Weighted clusters for a compass-type model on a planar tiling (4³; 4⁴; 4⁸), K = (1, 1, 1)

Spins 1/2 with Pauli matrices σ = (X, Y, Z) sit on an infinite planar tiling with the polygons (4³; 4⁴; 4⁸) around its vertices. Its 2D cell has six sites (A, B, C1 to C4), and C1(1,0) is C1 shifted by (1,0) cells. Each cell's twelve bonds form three symmetry classes:
class 1, K₁ = 1: x-bonds A–C1, A–C3; z-bonds A–C2, A–C4 (making four-arm stars)
class 2, K₂ = 1: y-bonds A–C1(1,0), A–C2(0,1), A–C3(−1,0), A–C4(0,−1) (making four-arm stars)
class 3, K₃ = 1: x-bonds B–C1, B–C3(−1,−1); z-bonds B–C2, B–C4(−1,−1) (making four-arm stars)
H = Σ K σᵞᵢσᵞⱼ counts each bond once. Here γ is the bond's own axis. Bound the ground-state energy per site, e.

Bounds are rounded outwards (lower ones down, upper ones up). Gaps and percentages come from the printed numbers.

Let k₁, k₂, k₃ be the means of ⟨σᵞσᵞ⟩ over each class. Then e = (2/3)k₁ + (2/3)k₂ + (2/3)k₃. A symmetry that permutes the bonds' axes permutes X, Y and Z with them, by a rotation that includes time reversal if the permutation is odd. A site's half of its bonds splits by axis into anticommuting sums, with norms (1, 2, 1) at A, (1, 1) at B and (1, 0.5) at C1. Their squares add, so e ≥ −(1/6)√(1² + 2² + 1²) − (1/6)√(1² + 1²) − (2/3)√(1² + 0.5²) ≥ −1.3894.

Any state bounds e from above. These repeat a unit along the given cell vectors, perhaps with commuting or disjoint gates on top, so that interval arithmetic can evaluate them on the infinite lattice.
optimized unit | repeated by | e ≤
six unentangled spins | (1,0) (0,1) | −0.9428
six spins with 12 commuting gates exp(−iθSᶻSᶻ), one a bond, in local axes | (1,0) (0,1) | −1.0242
one 16-site and one 8-site cluster | (2,2) (1,−1) | −0.9901
one 16-site and two 1-site clusters joined by four 4-site gates | (1,2) (1,−1) | −1.0262

For Anderson's cluster bound, spread one cell's total couplings, 4 for k₁, 4 for k₂ and 4 for k₃, over the matching terms in a cluster, to make an operator W. Averaged over its symmetry copies, ⟨W⟩ = 6e in the ground state, so e ≥ λ/6 for its lowest eigenvalue λ. The weights can be tuned, and other terms added with weights that cancel over equivalent places, since neither changes that average. These are five of 36 clusters tried with tuned weights, each the best trade-off of bound and simplicity in its size range, except IV, picked as a weaker contrast:
I, a square with two of its ten neighbours: A, C1(1,0), B(1,0), C4(0,−1), C2, C3
II, a square with four of its ten neighbours: A, C1(1,0), B(1,0), C4(0,−1), C2, C3, C1, C4
III, A with its eight neighbours and two further sites: A, C1(1,0), C2(0,1), C3(−1,0), C4(0,−1), B(1,0), B(0,1), C1, C2, C3, C4
IV, B with its four neighbours and six further sites: B, C1, C2, C3(−1,−1), C4(−1,−1), A(−1,0), A(0,−1), C1(0,−1), C2(−1,0), C3(−1,0), C4(0,−1)
V, B with its four neighbours and eight further sites: B, C1, C2, C3(−1,−1), C4(−1,−1), A(−1,0), A(0,−1), A, A(−1,−1), C1(0,−1), C2(−1,0), C3(−1,0), C4(0,−1)

The table has certified lower bounds on e, with the number of free weights in brackets. The gap is from a row's best bound to the best trial state's energy, relative to that energy's magnitude, 1.0262.
cluster | sites | bonds by class | equal weights | tuned weights | added pair terms | added four-site terms | gap | seconds
I | 6 | 2+2+2 | −1.1201 | none free | none free | none free | 9.2% | <0.1
II | 8 | 4+2+2 | −1.1201 | −1.1201 (1) | −1.1201 (6) | not run | 9.2% | <0.1
III | 11 | 4+4+4 | −1.1107 | none free | none free | not run | 8.2% | 0.2
IV | 11 | 4+4+4 | −1.1151 | none free | none free | not run | 8.7% | 0.3
V | 13 | 8+8+4 | −1.1331 | −1.1065 (2) | −1.1065 (6) | not run | 7.8% | 12
On V, tuned weights close 25% of the gap from −1.1331 and added pair terms none.

Number the sites of III from 1 to 11. Equal weights put 1 for k₁ on 1–8, 1–9, 1–10, 1–11; 1 for k₂ on 1–2, 1–3, 1–4, 1–5; 1 for k₃ on 2–6, 3–7, 4–7, 5–6. Interval Cholesky factorization proves W ≥ −6.6638, so e ≥ −1.1107.

The best lower bound is the table's entry for V with tuned weights, whose certificate isn't printed. So −1.1065 ≤ e ≤ −1.0262, which is 0.0834 to 0.1637 below the unentangled state's −0.9428. Diagonalizing 12 sites with periods (1,1) (1,−1) gives an uncertified −1.0843.
uncertified mean | optimum of cluster V | best trial state | difference × coefficient in e
k₁ | −0.5259 | −0.5832 | −0.0382
k₂ | −0.5036 | −0.2787 | 0.1499
k₃ | −0.6302 | −0.6775 | −0.0315
The last column adds up to 0.0802, which differs from cluster V's gap of 0.0803 owing to rounding.

Reusing cluster III, without added terms, at other values of K₃ gives these bounds, beside its uncertified means:
K₃ | e ≥ | k₁ | k₂ | k₃
0.25 | −0.8438 | −0.43 | −0.76 | −0.31
0.5 | −0.9141 | −0.46 | −0.66 | −0.51
0.75 | −1.0072 | −0.49 | −0.57 | −0.60
1.25 | −1.2192 | −0.53 | −0.48 | −0.66
1.5 | −1.3305 | −0.53 | −0.45 | −0.67
2 | −1.5574 | −0.55 | −0.42 | −0.69
Used as a trial state at another K₃, the original ground state has energy e + ((2/3)k₃)(K₃ − 1), which can't be below that row's bound. Since e ≤ −1.0262, K₃ = 2 gives k₃ ≥ (−1.5574 + 1.0262)/(2/3) ≥ −0.797 and K₃ = 0.25 gives k₃ ≤ (−0.8438 + 1.0262)/(−0.5) ≤ −0.364.